Confining the equilibrium size of ³Σ⁺ in two electrons on charges 3/2 and 1/2

Two electrons move in the continuum around fixed point charges: X(1) and X(2) are a distance R apart. In atomic units Ĥ = h₁ + h₂ + 1/r₁₂ + C/R, with h = −∇²/2 − (3/2)/r_X(1) − (1/2)/r_X(2). Here C/R is the centres' exact repulsion, so C is 0.75. The point group is C∞v, of whose rotations about the z axis only multiples of 45° are used to sort the states. E(R) is the lowest level in ³Σ⁺ (totally symmetric). Where is its minimum?

Bounds are rounded outwards (lower ones down, upper ones up), and each chord's constant term comes from its rounded slope. Gaps and the percentage come from the printed numbers, and the gaps are rounded up.

At each size, h is replaced by certified lower bounds on its levels, and 1/r₁₂ by the smaller (Q r₁₂ Q)⁻¹ on a set Q of orbital pairs. That is Bazley's lower bound on E, and it also gives a ρ below the next level. A normalized ψ of K correlated Gaussians gives the upper bound λ, with residual r = (Ĥ − λ)ψ. For a shift c that makes Ĥ + c positive, (Ĥ − E)(Ĥ − ρ)/(Ĥ + c) ≥ 0. This weighted form of Temple's inequality puts E within the gap μ(ρ + c)/(ρ − λ) of λ, for a certified μ ≥ ⟨r|(Ĥ + c)⁻¹|r⟩, rounded up far enough to cover the rounding of λ. An uncertified scan with a small basis locates the well and guides the choice of sizes. At R = 4.65, where ρ = −1.178 and c = 5.839:

K | λ | weighted gap
8 | −1.2899 | 0.00808·4.661/0.1119 ≤ 0.3366
16 | −1.2940 | 0.00194·4.661/0.1160 ≤ 0.0780
32 | −1.29488 | 0.000233·4.661/0.11688 ≤ 0.00930
64 | −1.294985 | 2.00×10⁻⁵·4.661/0.116985 ≤ 0.000797
128 | −1.2949939 | 1.83×10⁻⁶·4.661/0.1169939 ≤ 0.0000730
256 | −1.2949946 | 3.79×10⁻⁷·4.661/0.1169946 ≤ 0.0000151

The well's lowest upper bound is U = −1.2949946, at R = 4.65. Other sizes, each with its own c, can do with fewer Gaussians where they lie well above that:

R | Bazley | ρ | K | λ | weighted gap | best lower bound L | seconds
1.2 | −1.0867 | −1.054 | 8 | −1.072 | 0.0144·4.921/0.018 ≤ 3.937 | −1.0867 | 10
2 | −1.2223 | −1.137 | 16 | −1.2177 | 0.00472·4.688/0.0807 ≤ 0.2742 | −1.2223 | 8.8
2.7 | −1.2685 | −1.157 | 16 | −1.2650 | 0.00305·4.566/0.1080 ≤ 0.1290 | −1.2685 | 8.8
3.3 | −1.2862 | −1.166 | 64 | −1.28477 | 3.00×10⁻⁵·4.607/0.11877 ≤ 0.00117 | −1.28594 | 12
3.75 | −1.2926 | −1.170 | 128 | −1.2912619 | 2.37×10⁻⁶·4.63/0.1212619 ≤ 0.0000905 | −1.2913524 | 16
4.05 | −1.2947 | −1.173 | 128 | −1.2935217 | 2.45×10⁻⁶·4.642/0.1205217 ≤ 0.0000944 | −1.2936161 | 16
4.25 | −1.2958 | −1.175 | 128 | −1.2943846 | 1.85×10⁻⁶·4.649/0.1193846 ≤ 0.0000721 | −1.2944567 | 17
4.38 | −1.2962 | −1.176 | 256 | −1.2947270 | 3.24×10⁻⁷·4.653/0.1187270 ≤ 0.0000127 | −1.2947397 | 32
4.47 | −1.2960 | −1.177 | 256 | −1.2948772 | 3.70×10⁻⁷·4.656/0.1178772 ≤ 0.0000147 | −1.2948919 | 28
4.525 | −1.2961 | −1.177 | 256 | −1.2949375 | 3.42×10⁻⁷·4.658/0.1179375 ≤ 0.0000136 | −1.2949511 | 32
4.56 | −1.2962 | −1.177 | 256 | −1.2949643 | 4.64×10⁻⁷·4.659/0.1179643 ≤ 0.0000184 | −1.2949827 | 35
4.65 | −1.2962 | −1.178 | 256 | −1.2949946 | 3.79×10⁻⁷·4.661/0.1169946 ≤ 0.0000151 | −1.2950097 | 35
4.75 | −1.2962 | −1.179 | 256 | −1.2949681 | 3.70×10⁻⁷·4.664/0.1159681 ≤ 0.0000149 | −1.2949830 | 30
4.785 | −1.2961 | −1.179 | 256 | −1.2949452 | 4.20×10⁻⁷·4.665/0.1159452 ≤ 0.0000169 | −1.2949621 | 31
4.84 | −1.2960 | −1.180 | 256 | −1.2948958 | 3.22×10⁻⁷·4.666/0.1148958 ≤ 0.0000131 | −1.2949089 | 33
4.93 | −1.2961 | −1.179 | 256 | −1.2947822 | 3.44×10⁻⁷·4.669/0.1157822 ≤ 0.0000139 | −1.2947961 | 33
5.07 | −1.2957 | −1.181 | 256 | −1.2945334 | 2.94×10⁻⁷·4.672/0.1135334 ≤ 0.0000121 | −1.2945455 | 33
5.28 | −1.2952 | −1.181 | 128 | −1.2940213 | 1.48×10⁻⁶·4.677/0.1130213 ≤ 0.0000613 | −1.2940826 | 16
5.6 | −1.2941 | −1.184 | 128 | −1.2930007 | 1.69×10⁻⁶·4.683/0.1090007 ≤ 0.0000727 | −1.2930734 | 17
6.1 | −1.2930 | −1.187 | 128 | −1.2910407 | 1.91×10⁻⁶·4.691/0.1040407 ≤ 0.0000862 | −1.2911269 | 16
6.8 | −1.2901 | −1.191 | 64 | −1.287978 | 1.22×10⁻⁵·4.699/0.096978 ≤ 0.000592 | −1.288570 | 11
7.8 | −1.2855 | −1.224 | 64 | −1.283665 | 1.10×10⁻⁵·4.68/0.059665 ≤ 0.000863 | −1.284528 | 18
9.1 | −1.2811 | −1.201 | 64 | −1.278813 | 8.53×10⁻⁶·4.717/0.077813 ≤ 0.000518 | −1.279331 | 11
10.8 | −1.2747 | −1.250 | 16 | −1.2735 | 0.000550·4.681/0.0235 ≤ 0.1096 | −1.2747 | 16
13 | −1.2706 | −1.223 | 16 | −1.2693 | 0.000530·4.72/0.0463 ≤ 0.0541 | −1.2706 | 7.8
16 | −1.2679 | −1.230 | 16 | −1.2655 | 0.000513·4.724/0.0355 ≤ 0.0683 | −1.2679 | 7.8

Scaling lengths by R turns R²Ĥ into a kinetic energy plus R times a fixed potential, so R²E is concave and lies above its chords. Between sizes a and b, R²(E − U) is therefore at least its own chord less |U|(R − a)(b − R). Give each size with L > U the reach w = R√((L − U)/|U|), rounded down. By Cauchy–Schwarz, E stays above U between two sizes whose reaches add up to more than the step between them:

R | L − U | w | w + next w, against the step
1.2 | 0.2082946 | 0.481 | 0.954 > 0.8
2 | 0.0726946 | 0.473 | 0.859 > 0.7
2.7 | 0.0264946 | 0.386 | 0.661 > 0.6
3.3 | 0.0090546 | 0.275 | 0.473 > 0.45
3.75 | 0.0036422 | 0.198 | 0.33 > 0.3
4.05 | 0.0013785 | 0.132 | 0.2186 > 0.2
4.25 | 0.0005379 | 0.0866 | 0.148 > 0.13
4.38 | 0.0002549 | 0.0614 | 0.1012 > 0.09
4.47 | 0.0001027 | 0.0398 | 0.066 > 0.055
4.525 | 0.0000435 | 0.0262 | 0.04 > 0.035
4.56 | 0.0000119 | 0.0138 | —
4.65 | −0.0000151 | no reach | —
4.75 | 0.0000116 | 0.0142 | 0.0381 > 0.035
4.785 | 0.0000325 | 0.0239 | 0.0632 > 0.055
4.84 | 0.0000857 | 0.0393 | 0.1003 > 0.09
4.93 | 0.0001985 | 0.061 | 0.1554 > 0.14
5.07 | 0.0004491 | 0.0944 | 0.2344 > 0.21
5.28 | 0.0009120 | 0.14 | 0.355 > 0.32
5.6 | 0.0019212 | 0.215 | 0.548 > 0.5
6.1 | 0.0038677 | 0.333 | 0.811 > 0.7
6.8 | 0.0064246 | 0.478 | 1.179 > 1
7.8 | 0.0104666 | 0.701 | 1.701 > 1.3
9.1 | 0.0156636 | 1 | 2.35 > 1.7
10.8 | 0.0202946 | 1.35 | 3.13 > 2.2
13 | 0.0243946 | 1.78 | 4.09 > 3
16 | 0.0270946 | 2.31 | —

For small R, uniting the centres and dropping the electrons' repulsion (1s 2s, charge 2) gives E ≥ −2.5 + 0.75/R, which is at least −1.00 up to R = 0.5. Its reach there is 0.238, and 0.719 > 0.7 joins it to R = 1.2. Over R ≤ 16, then, E is lowest between R = 4.56 and 4.75 (±2.0%), which proves a local minimum. The chords there, rounded down to R²E ≥ 27.4883931 − 11.9332775R and 28.5755143 − 12.1670670R, keep E above −1.295121 and −1.295144, so that minimum is in [−1.295144, −1.2949946]. Reaching R = 16 from there costs at least 0.0270946. Bazley's bounds alone first exceed U at R = 4.05 and 5.6, going outwards.